Casimir inequalities for the spin-1 Heisenberg three-leg ladder

Each cell n ∈ ℤ has spins aₙ, bₙ and cₙ of length 1 (ħ = 1), and

H = Σₙ [aₙ·aₙ₊₁ + bₙ·bₙ₊₁ + cₙ·cₙ₊₁ + aₙ·bₙ + bₙ·cₙ].

Bound the ground-state energy per cell, e, in exact rationals by adding angular momenta.

Bounds are rounded outwards (lower ones down, upper ones up), but a fraction's decimal after ≈ is rounded to the nearest. The gap and percentages come from the printed bounds, and the one after “at most” is rounded up.

Averaged over n, let x = ⟨aₙ·aₙ₊₁ + cₙ·cₙ₊₁⟩/2, y = ⟨bₙ·bₙ₊₁⟩ and z = ⟨aₙ·bₙ + bₙ·cₙ⟩/2, so that e = 2x + y + 2z. A block here is two groups of spins, with one coupling inside each and one between them. The pairs in a group of total length A add up to [A(A + 1) − Σs(s + 1)]/2, and groups of lengths A ≥ B have a scalar product in [−B(A + 1), AB]. A block's lowest level, averaged over its images under the lattice's symmetries, is a linear inequality on the means, and a linear program combines these.

Single bonds give x ≥ −2, y ≥ −2 and z ≥ −2, so e ≥ −4 − 2 − 4 = −10.

Blocks of three spins:
- a₂·(a₁ + a₃) ≥ −1×(2 + 1), so x ≥ −3/2 (the last optimum had −2).
- b₂·(b₁ + b₃) ≥ −1×(2 + 1), so y ≥ −3/2 (was −2).
- b₁·(a₁ + c₁) ≥ −1×(2 + 1), so z ≥ −3/2 (was −2).
Then e = 2x + y + 2z ≥ −3 − 3/2 − 3 = −15/2 = −7.5. An optimal point is x = −3/2, y = −3/2, z = −3/2.

Blocks of four spins:
- a₂·(a₁ + b₂ + a₃) ≥ −1×(3 + 1), so 2x + z ≥ −4 (was −9/2).
- b₁·(a₁ + c₁ + b₂) ≥ −1×(3 + 1), so y + 2z ≥ −4 (was −9/2).
- b₂·(b₁ + a₂ + b₃) ≥ −1×(3 + 1), so 2y + z ≥ −4 (was −9/2).
Then e = (2x + z) + (1/3)(y + 2z) + (1/3)(2y + z) ≥ −4 − 4/3 − 4/3 = −20/3 ≈ −6.6667. An optimal point is x = −4/3, y = −4/3, z = −4/3.

Blocks of five spins:
- b₂·(b₁ + a₂ + c₂ + b₃) ≥ −1×(4 + 1), so y + z ≥ −5/2 (was −8/3).
Then e = (2x + z) + (y + z) ≥ −4 − 5/2 = −13/2 = −6.5. An optimal point is x = −3/2, y = −3/2, z = −1. Such blocks of six gain nothing in x, y and z alone.

All two-group blocks of up to six among seven consecutive spins (ordered a₁, b₁, c₁, a₂, …), with 10 unknowns, stay at −13/2.

From above, take products of blocks in which two groups at full length are coupled to their least total spin. The projection theorem gives the moments, and a bond between blocks has their product. Periods of 1, 2 and 3 cells were searched.
- Single spins, repeated every two cells: point a₁, c₁, b₂ up and b₁, a₂, c₂ down. Then x = −1, y = −1 and z = −1, so e ≤ −5.
- Pairs: nothing lower was found.
- Up to five spins: nothing lower was found.

Numerically, weighted clusters of 8 spins certify e ≥ −6.591 (0.1 s for the best cluster tried), and a matrix-product state of bond dimension 32 certifies e ≤ −6.053 (1 s). The gap between the rational bounds −13/2 and −5 is 1.50, about 25% of |e| ≈ 6.053. By the numerical bounds, the rational lower bound's own error is at most 30% of that gap.

The matrix-product state has x = −1.245, y = −1.131 and z = −1.216 (uncertified). Its excess over −13/2, which includes its own error, is the sum of each inequality's slack times its multiplier:

inequality | slack | multiplier | product
2x + z ≥ −4 | 0.294 | 1 | 0.294
y + z ≥ −5/2 | 0.153 | 1 | 0.153

These products, from the rounded means, add up to 0.447.

With coupling J on the z bonds, e = 2x + y + 2Jz. The inequalities above give:

J | optimal x, y, z | e ≥
0 to 1 | −3/2, −3/2, −1 | −9/2 − 2J
1 to 4 | −5/4, −1, −3/2 | −7/2 − 3J